The best shape of cluster for the t–J model on a chain with four-rings and five sites per cell at n = 1/2

Spin-½ electrons move on an infinite one-dimensional lattice with sites A, B, C, D and E in each cell, and the operators c are projected so that no site is doubly occupied. Each cell's bonds, with the far end's cell offset in brackets, are of two types:
  α: A–C, B–C, E–A(1), E–B(1)
  β: A–D, B–D, D–E, D–C(1)
Coordination numbers are 3 for A, B, C and E, and 4 for D.

  H = Σ_bonds [−t T_ij + J(S_i·S_j − (1/4) n_i n_j)],

with T_ij = Σ_σ (c†_iσ c_jσ + h.c.), n_i = n_i↑ + n_i↓ and S_i the spin at i. Here t = 1 and J = 0.2. There are n = 1/2 electrons per site, or 5/2 per cell, and e is the ground-state energy per site.

Which of these clusters of five sites gives the highest lower bound on e? Sites are named by position, so B1 is site B of cell 1.
  (a) A0 D0 E0 A1 D1
  (b) A0 C0 D0 E0 B1
  (c) A0 B0 D0 E0 A1
  (d) A0 D0 E0 A1 B1
  (e) A0 B0 C0 D0 E0
  (f) D0 E0 A1 B1 D1
  (g) D0 E0 A1 B1 C1

Bounds are rounded outwards (lower ones down, upper ones up). Gaps come from the printed numbers.

Averaging a ground state over the lattice's symmetries keeps its energy and gives equivalent terms equal means. The equivalent sites are A ~ B ~ C ~ E. So if a cluster operator h has the same total coefficient, for each type of term, as one cell of H − μ Σ n_i, then 5e − 2.5μ = ⟨h⟩, which is at least the lowest level λ of h over all sectors of particle number and Sᶻ. Each bound has its own best μ, and a cluster's means refer to a mixture of the lowest states of h with the right density. A cell has four α bonds and four β bonds, so with the sites numbered as listed, equal weights are:
cluster | bonds | shape | weight of a bond (α, β) | of a site (A, D)
(a) | α 34, β 12 23 45 | path | 4, 4/3 | 4/3, 1/2
(b) | α 12 45, β 13 34 | path | 2, 2 | 1, 1
(c) | α 45, β 13 23 34 | tree | 4, 4/3 | 1, 1
(d) | α 34 35, β 12 23 | tree | 2, 2 | 1, 1
(e) | α 13 23, β 14 24 45 | 4-ring, one dangling site | 2, 4/3 | 1, 1
(f) | α 23 24, β 12 35 45 | 4-ring, one dangling site | 2, 4/3 | 4/3, 1/2
(g) | α 23 24 35 45, β 12 15 | three 4-rings | 1, 2 | 1, 1

Upper bounds come from trial states. Uncorrelated sites, filled at random, have energy −0.02. A Fermi sea with one fixed spin direction on each site (a net spin of 0.25 per site) gives e ≤ −0.6196. Matrix-product states of bond dimension 16, 40 and 100 give e ≤ −0.8594, −0.8625 and −0.8631. A gap is the distance from a lower bound to −0.8631, relative to the energy −0.02 + 0.8631 = 0.8431 gained over the uncorrelated sites.

Each bound is at its best μ. N lists the particle numbers in one optimal mixture, with uncertified probabilities.
cluster | equal weights | optimized weights | gap | N | seconds
(a) | −1.1805 | −1.1282 | 31% | 2 (0.50), 3 (0.50) | 0.1
(b) | −1.1275 | −1.1271 | 31% | 2 (0.50), 3 (0.50) | <0.1
(c) | −1.2325 | −1.1456 | 34% | 2 (0.50), 3 (0.50) | <0.1
(d) | −1.0972 | −1.0566 | 23% | 2 (0.50), 3 (0.50) | <0.1
(e) | −1.0720 | −1.0634 | 24% | 2 (0.50), 3 (0.50) | <0.1
(f) | −1.0529 | −1.0294 | 20% | 2 (0.54), 3 (0.46) | 0.1
(g) | −1.0013 | −1.0004 | 16% | 2 (0.50), 3 (0.50) | <0.1

Cluster (g) is best either way. Reweighting helps (c) most, by 0.0869.

The weights of (c), at μ = −0.18, round to
  h = −4 T_45 − 0.83(T_13 + T_23)/2 − 3.17 T_34 + 0.8 S_4·S_5 + 0.39(S_1·S_3 + S_2·S_3)/2 + 0.41 S_3·S_4 − 0.2 n_4 n_5 − 0.05(n_1 n_3 + n_2 n_3)/2 − 0.15 n_3 n_4 − 0.06(n_1 + n_2)/2 + 0.48 n_4 + 0.3 n_5 + 0.18 n_3.
With 0, 1, 2, … electrons the lowest levels are about 0.00, −4.75, −5.276, −5.279, −4.97, −0.33. The proved minimum gives e ≥ [−5.2792 − 0.18 × 2.5]/5 ≥ −1.1459. A separate certificate, not shown, has less rounded coefficients, and its own minimum over all particle numbers gives −1.1456.

The weights of (f), at μ = 0.16, round to
  h = −4(T_23 + T_24)/2 − 1.56 T_12 − 2.44(T_35 + T_45)/2 + 0.8(S_2·S_3 + S_2·S_4)/2 + 1.68 S_1·S_2 − 0.88(S_3·S_5 + S_4·S_5)/2 − 0.2(n_2 n_3 + n_2 n_4)/2 + 1.35 n_1 n_2 − 1.55(n_3 n_5 + n_4 n_5)/2 − 0.47 n_2 − 0.17(n_3 + n_4)/2 − 0.5 n_1 + 0.34 n_5.
The levels are about 0.00, −3.83, −5.546, −5.548, −5.32, −2.73. The proved minimum gives e ≥ [−5.5479 + 0.16 × 2.5]/5 ≥ −1.0296. A separate certificate with less rounded coefficients gives −1.0294.

For (g), at μ = 0.47, h is the sum over rows of the coefficient times the average of the operators.
operators | equal share | mean at equal shares (uncertified) | optimized coefficient, rounded
n_i on A, B, C and E, total −1.88:
  n_2, n_5 | 1/2 | 0.49 | −1.18
  n_3, n_4 | 1/2 | 0.52 | −0.7
The terms that leave no choice add −4(T_23 + T_24 + T_35 + T_45)/4 − 4(T_12 + T_15)/2 + 0.8(S_2·S_3 + S_2·S_4 + S_3·S_5 + S_4·S_5)/4 − 0.2(n_2 n_3 + n_2 n_4 + n_3 n_5 + n_4 n_5)/4 + 0.8(S_1·S_2 + S_1·S_5)/2 − 0.2(n_1 n_2 + n_1 n_5)/2 − 0.47 n_1.
The levels are about 0.00, −3.98, −6.179, −6.174, −5.33, −3.43. The proved minimum gives e ≥ [−6.1792 + 0.47 × 2.5]/5 ≥ −1.0009. A separate certificate with less rounded coefficients gives −1.0004. Equal weights let ⟨n_3⟩ exceed ⟨n_2⟩ by 0.03, and the optimum brings both to about 0.51.

The gap 0.1373 of (g) splits among the terms of H by the difference of their uncertified means:
term | coefficient per site | mean in the bound | in the best trial state | part of the gap
T_ij on α bonds | −0.8 | 0.516 | 0.572 | −0.045
T_ij on β bonds | −0.8 | 0.689 | 0.466 | 0.178
S_i·S_j on α bonds | 0.16 | −0.051 | −0.060 | −0.001
n_i n_j on α bonds | −0.04 | 0.194 | 0.160 | 0.001
S_i·S_j on β bonds | 0.16 | −0.095 | −0.048 | 0.008
n_i n_j on β bonds | −0.04 | 0.129 | 0.224 | −0.004

Two shapes can share H, each adding its own λ. Pairing (g) with (e) gives −0.9803, with (c) −0.9843 and with (f) −0.9956, and pairing it with (a), (b) or (d) gains nothing at this precision.

Result: −0.9803 ≤ e ≤ −0.8631, a gap of 14%. The lower bound comes from pairing (g) with (e), by a separate certificate that is not shown. The best mean-field energy found, −0.6196, is too high by 0.2435 to 0.3607.

With J set to zero, the optimized bounds become (a) −1.0929, (b) −1.0929, (c) −1.1160, (d) −1.0196, (e) −1.0356, (f) −0.9983 and (g) −0.9649, so the lead is unchanged.